Three different atoms in a one-dimensional trap

Atoms A, B and C of masses 1, 2 and 2 move on a continuous line, each in a harmonic trap with ħ = ω = 1. Pairs repel by gδ(x − x′), with g(AB) = 1, g(AC) = 2 and g(BC) = 10. E is the third level of odd parity of the internal motion, without the centre of mass's ½.

Bounds are rounded outwards (lower ones down, upper ones up). Gaps come from the printed numbers.

In mass-scaled coordinates this is a plane oscillator, where a pair of reduced mass μ makes a δ line of strength γ = g√μ: 1√(2/3) = 0.81650 for AB, 2√(2/3) = 1.6330 for AC and 10√1 = 10.000 for BC. Each ordering fills a wedge of angle φ, with cos²φ = (2/3) × (2/3)/1² = 4/9 (48.19°) for BAC, cos²φ = (2/3) × 1/2² = 1/6 (65.91°) for ABC and cos²φ = (2/3) × 1/2² = 1/6 (65.91°) for ACB. Free levels are 2, 2, 4, 4, 4, 4, 6, 6, …, and hard cores on all three pairs give 1 + 180°/48.19° in BAC, so 4 ≤ E ≤ 4.736.

Weinstein weakens each line by letting it act on only n Hermite modes. With G their free resolvent, each negative eigenvalue of 1/γ + G(ε) is a level lifted above ε. One mode for each line lifts this level by less than 0.01.

Rayleigh–Ritz with polynomials in each wedge's polar coordinates gives upper bounds. Gaps are relative to the shift from 4, about 0.0786.
n | trial functions | lower | upper | gap | time
1 | hard cores | 4.00 | 4.74 | 941% | 0.10 s
2 | 18 | 4.07 | 4.23 | 204% | 0.14 s
4 | 60 | 4.078631 | 4.078687 | 0.071% | 0.16 s
8 | 126 | 4.0786433 | 4.0786449 | 0.0020% | 0.23 s
16 | 270 | 4.07864457 | 4.07864479 | 0.00028% | 0.48 s
So 4.07864457 ≤ E ≤ 4.07864479. Eight modes give 4.036 without AB (whose trial ⟨V⟩ is 0.039), 4.020 without AC (whose trial ⟨V⟩ is 0.045) and 4.070 without BC (whose trial ⟨V⟩ is 0.001).

The same methods enclose the other low levels of this symmetry.
level | free | bounds (lower at n = 8) | all cores hard
lowest | 2 | [2.770057, 2.770084] | 1 + 180°/65.91° ≈ 3.731 in ABC
second | 2 | [3.224348, 3.224404] | 1 + 180°/65.91° ≈ 3.731 in ACB
fourth | 4 | [4.695826, 4.695908] | 3 + 180°/65.91° ≈ 5.731 in ABC
fifth | 4 | [5.16276, 5.16298] | 3 + 180°/65.91° ≈ 5.731 in ACB
sixth | 4 | [5.457892, 5.457898] | 1 + 360°/65.91° ≈ 6.462 in ABC

Scaling all couplings:
g(AB), g(AC), g(BC) | lower at n = 16 | upper
0.1, 0.2, 1 | 4.0072015 | 4.0072016
0.5, 1, 5 | 4.0376231 | 4.0376233
2, 4, 20 | 4.1646346 | 4.1646356
10, 20, 100 | 4.5224833 | 4.5224846